Six spin-polarized electrons on Haldane's sphere at 2l = 14 with Coulomb repulsion

N = 6 spin-polarized electrons share the 15 orbitals of one Landau level on a sphere, a finite shell with l = 7. That is one flux quantum above the value 2l = 2 N + 1 of the anti-Pfaffian ν = 1/2 state. With n_m the number of pairs of angular momentum 2l − m (m odd), and Haldane's pseudopotentials V_m as coefficients,
H = 0.4806 n₁ + 0.3116 n₃ + 0.2553 n₅ + 0.2269 n₇ + 0.2106 n₉ + 0.2011 n₁₁ + 0.1964 n₁₃.
These are the rounded values for 1/r (in units of e²/εℓ) in the n = 0 Landau level, with r the chord in magnetic lengths ℓ and radius √7. There is no neutralizing background. Bound the ground-state energy E.

Bounds are rounded outwards (lower ones down, upper ones up), and the certificate's constant down. Gaps come from the printed numbers, and the shares of the excess are rounded to sum to 100%.

The 7 numbers n_m ≥ 0 sum to 15. Spread evenly over the pair states they give 4.673, the mean energy of all 5,005 states. The occupations 100001111000001 of the L_z orbitals give E ≤ 4.274. An unrestricted determinant (90 ms) gives E ≤ 4.201. The best vector in 227 occupation states (20 ms) gives E ≤ 4.084. Gaps to the best upper bound are given as shares of the 0.589 gained below that mean.

Minimizing ⟨H⟩ over mean n_m, under conditions that every state obeys, bounds E from below. The rank-k density multipole has the square G_k = 6 + 2 Σ R_k(m) n_m ≥ 0, where the 6j symbol in R_k(m) = 15(−1)^m{7 7 14−m; 7 7 k} makes it a polynomial in x = (14 − m)(15 − m)/112 − 1: R₁ = x, R₂ = (336 x² + 3 x − 112)/221.
With G₁ alone, the minimum 3.824 has n₅ = 252/17 and n₇ = 3/17, where R₁ ≈ −0.196, −0.500 and G₁ = 0. Dually, with rounded multipliers, every V_m ≥ 0.2736 + 0.0936 R₁, and Σ R_k n_m ≥ −3, so E ≥ 15·0.2736 − 3·0.0936 ≥ 3.823.
With G₁ and G₂ alone, the minimum 3.981 has n₃ ≈ 5.54, n₅ ≈ 6.75 and n₁₃ ≈ 2.71, where R₂ ≈ −0.456, −0.451, 0.946 and G₁ = G₂ = 0. Dually, again with rounded multipliers, every V_m ≥ 0.3040 + 0.1507 R₁ + 0.0426 R₂, so E ≥ 15·0.3040 − 3·0.1933 ≥ 3.980.
With G₁, …, G₁₀ alone, the minimum 3.982 has n₃ ≈ 5.59, n₅ ≈ 6.61, n₇ ≈ 0.0575, n₁₁ ≈ 0.210 and n₁₃ ≈ 2.53, where R₁₀ ≈ −0.112, −0.367, 0.182, −0.004, 0.018 and G₁ = G₂ = G₉ = G₁₀ = 0.
Each row gives the bound, and the multipole that its minimum violates most, both from unrounded n_m.
conditions | E ≥ | gap | worst multipole | time
G_k, k ≤ 1 | 3.824 | 44% | G₂ = −7.4 | <1 ms
G_k, k ≤ 2 | 3.981 | 17% | G₉ = −0.24 | <1 ms
G_k, k ≤ 3 | 3.981 | 17% | G₉ = −0.24 | <1 ms
G_k, k ≤ 4 | 3.981 | 17% | G₉ = −0.24 | <1 ms
G_k, k ≤ 5 | 3.981 | 17% | G₉ = −0.24 | <1 ms
G_k, k ≤ 6 | 3.981 | 17% | G₉ = −0.24 | <1 ms
G_k, k ≤ 8 | 3.981 | 17% | G₉ = −0.24 | 1 ms
G_k, k ≤ 10 | 3.982 | 17% | all ≥ 0 | 2 ms
Onsager's choice, subtracting the potential's own multipole expansion, gives 2.878 (gap 205%).

A rounded certificate for the full linear program subtracts
0.074 G₁ + 0.02 G₂ + 0.002 G₉ + 0.002 G₁₀
from H, leaving the constant −0.58800 and pair energies ≥ 0.30445. So E ≥ 15·0.30445 − 0.58800 ≥ 3.978. The best trial state's excess of 0.106 over that sits, by unrounded values, in n₁ (48%), G₂ (19%), G₁ (15%), n₉ (6%), G₁₀ (5%) and G₉ (4%), with the other 3% in smaller terms. The unrounded certificate, which isn't printed, proves the stronger 3.982.

For cubic O, O†O + OO† has no three-body part, so it constrains the n_m too. Its positivity for O = a†a†a† (T1: 17 blocks up to 3×3, 40 ms) gives 3.991 (gap 16%). Adding O = a†a†a (T2: 21 blocks up to 7×7, 80 ms) gives 4.018 (gap 11%). In all, 4.018 ≤ E ≤ 4.084, with the lower bound from the run with T2, whose own certificate isn't printed.

The mean n_m at each optimum, and the structure factor from all the unrounded n_m (uncertified):
m | x | spread evenly | linear program | + T1, T2 | best trial
1 | 0.63 | 3.86 | 0 | 0.10 | 0.62
3 | 0.18 | 3.29 | 5.59 | 6.84 | 5.91
5 | −0.20 | 2.71 | 6.61 | 3.32 | 3.38
7 | −0.50 | 2.14 | 0.06 | 1.16 | 1.76
9 | −0.73 | 1.57 | 0 | 1.38 | 1.45
11 | −0.89 | 1.00 | 0.21 | 1.41 | 1.21
13 | −0.98 | 0.43 | 2.53 | 0.80 | 0.67
G_k/6 for k = 1, …, 12, linear program: 0, 0, 0.28, 2.74, 0.44, 1.13, 0.64, 1.09, 0, 0, 0.51, 0.48.
+ T1, T2: 0.00, 0.13, 0.43, 1.81, 1.49, 0.92, 0.57, 0.37, 0.28, 0.39, 0.61, 0.76.
Best trial: 0.04, 0.17, 0.63, 1.55, 1.31, 0.92, 0.61, 0.45, 0.38, 0.45, 0.58, 0.67.

Adding ⟨H⟩ ≤ 4.084 and extremizing each quantity proves that every ground state has 0.07 ≤ ⟨n₁⟩ ≤ 0.96, 4.28 ≤ ⟨n₃⟩ ≤ 7.47, 5.39 ≤ ⟨G₄⟩ ≤ 13.21 and G₁ ≤ 0.615. As L(L + 1) = 56 G₁, its angular momentum is L ≤ 5, out of a possible 27.